A sum of squares for free fermions on a ring of seven sites

The c are fermion operators, and n = c†c. There are N particles. Enclose the lowest eigenvalue E₀ of
  H = −(c†₁c₂ + c†₁c₇ + c†₂c₃ + c†₃c₄ + c†₄c₅ + c†₅c₆ + c†₆c₇ + h.c.); N = 4

Bounds are rounded outwards (lower ones down, upper ones up). Unless stated otherwise, percentages come from the rounded numbers as printed.

The aim is to write the energy as a constant plus squares A†A, whose means cannot be negative. H is unchanged by complex conjugation and the site permutations (1 2 3 4 5 6 7) and (1 2)(3 7)(4 6). Average the ground state over the group that these generate, and write ≃ between operators that then have equal means. Then H ≃ −14c†₁c₂. Take
  A₁ = 2c₂ − 3c₃ + 4c₄ − 3c₅ + 2c₆ − c₇
    A₁†A₁ = 4n₂ + 9n₃ + 16n₄ + 9n₅ + 4n₆ + n₇ − (6c†₂c₃ − 8c†₂c₄ + 6c†₂c₅ − 4c†₂c₆ + 2c†₂c₇ + 12c†₃c₄ − 9c†₃c₅ + 6c†₃c₆ − 3c†₃c₇ + 12c†₄c₅ − 8c†₄c₆ + 4c†₄c₇ + 6c†₅c₆ − 3c†₅c₇ + 2c†₆c₇ + h.c.) ≃ 43n₁ − 76c†₁c₂ + 52c†₁c₃ − 18c†₁c₄
  A₂ = c†₁ − 3c†₂ − 5c†₃ − 6c†₄ − 4c†₅ + c†₇
    A₂†A₂ = 88 − n₁ − 9n₂ − 25n₃ − 36n₄ − 16n₅ − n₇ + (3c†₁c₂ + 5c†₁c₃ + 6c†₁c₄ + 4c†₁c₅ − c†₁c₇ − 15c†₂c₃ − 18c†₂c₄ − 12c†₂c₅ + 3c†₂c₇ − 30c†₃c₄ − 20c†₃c₅ + 5c†₃c₇ − 24c†₄c₅ + 6c†₄c₇ + 4c†₅c₇ + h.c.) ≃ 88 − 88n₁ − 134c†₁c₂ − 52c†₁c₃ + 18c†₁c₄
  (Σn − 4) ≃ −4 + 7n₁, whose mean is 0
Let W = 2A₁†A₁ + 2A₂†A₂ + 13(Σn − 4), and compare it with the energy term by term:
operator | coefficient in W | in 30H
c†₁c₂ | 2·(−76) + 2·(−134) = −420 | −420
n₁ | 2·43 + 2·(−88) + 13·7 = 1 | 0
c†₁c₃ | 2·52 + 2·(−52) = 0 | 0
c†₁c₄ | 2·(−18) + 2·18 = 0 | 0
1 | 2·88 + 13·(−4) = 124 | 0
So 30H ≃ W − 124 − n₁. As ⟨W⟩ ≥ 0 and products of n's have means in [0, 1] and the other terms in [−½, ½], E₀ ≥ (−124 − 1)/30 = −25/6 ≥ −4.1667.

For an upper bound, take the product (unnormalized; a ket lists its sites' occupations, and its own creation operators stand in the order of those sites):
  2|110⟩ − 2|101⟩ − 3|011⟩ on sites 1, 2 and 7, with ⟨c†₁c₂⟩ = ⟨c†₁c₇⟩ = 6/17
  |1100⟩ + 2|1010⟩ + 2|1001⟩ + 2|0110⟩ + 2|0101⟩ + |0011⟩ on sites 3, 4, 5 and 6, with ⟨c†₃c₄⟩ = ⟨c†₅c₆⟩ = 4/9, ⟨c†₄c₅⟩ = 2/9
The blocks are created one after another. Between two of them, hopping has mean 0, and densities are independent. This gives −4·(6/17) − 4·(4/9) − 2·(2/9) = −556/153 from the hopping. So ⟨H⟩ = −556/153 ≤ −3.6339.

Hence −4.1667 ≤ E₀ ≤ −3.6339, a gap of 15% of the energy that the trial state gains by hopping (3.634). Numerically (uncertified) E₀ ≈ −4.0489, so the upper bound has 78% of the slack. Of the unrounded lower bound's slack in the ground state, in shares rounded to add up, the squares in turn hold 27%, 61%, and the leftover terms 12%.